The ground-state spin of Mn₈ as a pair of butterflies linked at the wing tips

Sites 1, 2, 5, 6 are Mn⁴⁺ (s = 3/2); sites 3, 4, 7, 8 are Mn³⁺ (s = 2). H = Σ J Sᵢ·Sⱼ over 12 bonds (model values, cm⁻¹):
J = 40 on 1–2, 5–6
J = 30 on 1–3, 1–4, 2–3, 2–4, 5–7, 5–8, 6–7, 6–8
J = 4 on 3–7, 4–8
Without diagonalizing, which total spin from 0 to 14 has the least energy E(S)? M is the total Sᶻ.

Bounds are rounded outwards (lower ones down, upper ones up) unless marked “about”. Differences and the percentage come from the printed bounds.

Lieb–Mattis fails on the loop 1–2–3–1, with its 3 antiferromagnetic bonds. A best collinear state turns 3, 4, 5, 6 down and frustrates 1–2, 5–6, for an energy −932 + 2×180 = −572 and |M| = 0.

S(A) sums the spins on the sites A, and a ⊗ b → c gives the sizes of two spins and of their sum. In a coupled state Sᵢ acts as gᵢS(A) (projection theorem), with g = 1 at first. Joining A to B adds the energy K times the product S(A)·S(B), where K = Σ J gᵢgⱼ over the bonds between them:
  Align S(1,2) to 3: g = 1/2, inner bonds 40×2.25 = 90.
  Align S(3,4) to 4: g = 1/2.
  Align S(5,6) to 3: g = 1/2, inner bonds 40×2.25 = 90.
  Align S(7,8) to 4: g = 1/2.
  S(5,6) with S(7,8), 3 ⊗ 4 → 1: product (2 − 12 − 20)/2 = −15, K = 4×30×(1/2)×(1/2) = 30, energy −450; g scales by (12 − 15)/2 = −3/2 and 5/2.
  S(1,2) with S(5,6,7,8), 3 ⊗ 1 → 4: product (20 − 12 − 2)/2 = 3, K = 0, energy 0; g scales by (12 + 3)/20 = 3/4 and 1/4.
  S(1,2,5,6,7,8) with S(3,4), 4 ⊗ 4 → 0: product (0 − 20 − 20)/2 = −20, K = 4×30×(3/8)×(1/2) + 2×4×(5/16)×(1/2) = 23.75, energy −475.
So min E ≤ 2×90 − 450 − 475 = −745, with S = 0. A matrix-product state certifies E(0) ≤ −746.3. Any sector with a lower bound above that is out.

Split H − 70.5M into solvable pieces, whose minima add up to a lower bound. M′ is a piece's own M:
  4 S₃·S₇ − 16M′ is least at 2 ⊗ 2 → 3: 4×0 − 16×3 = −48; likewise S₄·S₈
  S₁·S(3,4) − 3.5M′ is least at 3/2 ⊗ 4 → 5/2: −7.5 − 3.5×(5/2) = −16.25; likewise S₂·S(3,4), S₅·S(7,8) and S₆·S(7,8)
  10 S(1,2,3)² − 20M′ is least at spin 0: 10×0 − 20×0 = 0; likewise S(1,2,4)², S(5,6,7)² and S(5,6,8)²
  9 S(1,2)·S(3,4) − 27M′ is least at 3 ⊗ 4 → 2: 9×(−13) − 27×2 = −171; likewise S(5,6)·S(7,8)
Bonds in several pieces get their full J: 2×20 = 40 on 1–2; 20 + 9 + 1 = 30 on 1–3 (and bonds equivalent by symmetry). The pieces' fields total 27 + 2×20 + 3.5 = 70.5 on 1, 2, 5, 6; 27 + 20 + 16 + 2×3.5 = 70 on 3, 4, 7, 8. The field missing on single spins costs at most 4×0.5×2 = 4. Subtract the squares' s(s+1) terms, 540. The sum is −2×48 − 4×16.25 − 2×171 − 4 − 540 = −1047, so at M = S, E(S) ≥ −1047 + 70.5S. That reaches −746.3 at S ≈ 4.27, and excludes S ≥ 5.

A moment bound minimizes ⟨H⟩ requiring only ⟨O†O⟩ ≥ 0 for spin polynomials O of a given degree (at degree 3, scalars and vectors on connected sites), and that S² acts as S(S+1) in the moments used. Optimality adds two facts about a sector's lowest state: ⟨[H, Sᵢ·Sⱼ×Sₖ]⟩ = 0, and ⟨[O, [H, O]]⟩ ≥ 0 for O = Σ c Sᵢ·Sⱼ. Certified bounds on E(S) (costs are for S = 0), with a dash where one wasn't run:
S | multiplets | degree 1 (7 moments, <0.1 s) ≥ | degree 2 (67, <0.1 s) ≥ | + optimality (67, 0.1 s) ≥ | + degree 3 (227, 0.2 s) ≥ | trial ≤
0 | 600 | −888.01 | −746.54 | −746.48 | −746.31 | −746.30
1 | 1684 | −875.70 | −737.33 | −737.26 | −736.73 | −736.54
2 | 2456 | −851.08 | −718.91 | – | – | –
3 | 2810 | −814.16 | −688.84 | – | – | –
4 | 2750 | −764.93 | −641.49 | – | – | –
The spins not listed are already excluded.

Degree 1 removes none; degree 2 removes S = 1 to 4. E(0) is enclosed to 0.01 cm⁻¹ (0.0013% of 746.3). So the ground state has S = 0, as the collinear state suggests. The lowest level of another spin lies between −736.73 + 746.3 = 9.57 and −736.54 + 746.31 = 9.77 cm⁻¹ higher. In H − hM, no higher spin crosses before h = 9.57 cm⁻¹, about 10 T at g = 2 (0.9337 cm⁻¹ per tesla).

Uncertified, symmetrized ⟨Sᵢ·Sⱼ⟩ at S = 0 in the last relaxation (trial state in brackets), for one bond of each symmetry class: 2.25 (2.25) on 1–2, −3.74 (−3.74) on 1–3, −3.44 (−3.44) on 3–7.